Diffusion coefficient of an exclusion process with neighbour-dependent hopping

Each site of an infinite chain is empty (0) or holds a particle (1). Strings of adjacent sites change at these rates:
0100 ⇌ 0010: 1 both ways
0101 ⇌ 0011: 1 both ways
1100 ⇌ 1010: 2 both ways
1101 ⇌ 1011: 1 both ways
In equilibrium the sites are independent, and 0, 1 have probabilities 1/4, 3/4. Particles are conserved, so there is no gap: if nothing else is conserved, hydrodynamics predicts that a wave of small wave number k relaxes at the rate Dk². Bound the Green–Kubo coefficient D.

Bounds are rounded outwards (lower ones down, upper ones up). Percentages come from the printed bounds, and the one after “at least” is rounded down.

The density is 3/4, and the particle number's variance per site is χ = 3/16. By the Varadhan–Spohn formula, Dχ is the infimum of ΣPc(d + δG)². The sum is over the forward moves, of probability P, rate c and particle displacement d, and δG is the change in any weighted count G of local patterns. G = 0 gives Dχ ≤ (3/256) + (9/256) + (9/256)(2) + (27/256) = 57/256, so D ≤ 19/16.

Upper bounds. Let N count a pattern, with * for any site. Scaling one count optimally removes b²/A, where b = ΣPc·d·δG and A = ΣPc·δG². For G = N(11), the flux Pc splits by (d, δG) as (1, −1): 9/128, (1, 0): 15/128, (1, 1): 9/256. The best distinct gains from a pattern of up to 4 sites that contains no 0, alone or less its mirror image:
G | b | A | D ≤
N(11) | −9/256 | 27/256 | 1.125
N(1*1) | 9/256 | 387/2048 | 1.153
N(111) | −27/1024 | 243/2048 | 1.157
N(11*1) | 27/4096 | 297/4096 | 1.185
N(1111) | −81/4096 | 0.1112 | 1.169
N(1*11) − N(11*1) | −27/2048 | 0.08157 | 1.177
Together, N(11) and N(1*11) − N(11*1) have A = [[3456,432], [432,2673]]/32768 and b = (−9/256, −27/2048). The weights −A⁻¹b = (31/97, 32/291) remove b·A⁻¹b, and give D ≤ 1.120.

Lower bounds. Take other reversible rates a, of either sign, on the same moves, such that forward minus backward rates in a window equal h(window less its last site) − h(window less its first). Then ΣPa·δG = 0 for every G, and Cauchy–Schwarz gives Dχ ≥ (ΣPad)²/Σ(Pa²/c).
With each rule padded to 4 sites, take a = 8 for 0100→0010, 7 for 0101→0011, 7 for 1100→1010, 6 for 1101→1011. Then h = 8[*1*] − [*11] + [1*1] − [11*], where brackets test a pattern. So Dχ ≥ (39/32)²/(3651/512), and D ≥ 1.110.
With each rule padded to 6 sites, take a = 3 for 001000→000100, 4 for 001001→000101, 4 for 101000→100100, 5 for 101001→100101, 4 for 001010→000110, 4 for 001011→000111, 5 for 101010→100110, 5 for 101011→100111, 4 for 011000→010100, 5 for 011001→010101, 4 for 111000→110100, 5 for 111001→110101, 4 for 011010→010110, 4 for 011011→010111, 4 for 111010→110110, 4 for 111011→110111. Then h = 3[**1**] + [**1*1] + [**11*] − [**111] − [*1**1] + [*1*11] + [*11**] − [*111*] − [1**1*] + [1*1**] + [11*1*] − [111**]. So Dχ ≥ (207/256)²/(801/256), and D ≥ 1.114.

Optimizing over all patterns, or all such rates, within a window:
sites | independent choices of a | D ≥ | D ≤ | seconds
2 | – | – | 1.1250 | <0.01
3 | – | – | 1.1250 | <0.01
4 | 2 | 1.1111 | 1.11969 | <0.01
5 | – | – | 1.11948 | 0.01
6 | 4 | 1.1159 | 1.11942 | 0.03
7 | – | – | 1.11941 | 0.1
8 | 10 | 1.11917 | 1.11941 | 0.7
10 | 32 | 1.11936 | – | 1

So 1.11936 ≤ D ≤ 1.11941, a width of 0.0045% of the upper bound. The uncorrelated estimate G = 0 is too high by at least 6.0%. With the same rates at other densities (a on 8 sites, G on 7):
density | bound from G = 0 | D ≥ | D ≤
1/4 | 1.188 | 1.119 | 1.120
1/2 | 1.250 | 1.156 | 1.157
9/10 | 1.090 | 1.058 | 1.059
27/28 | 1.035 | 1.022 | 1.023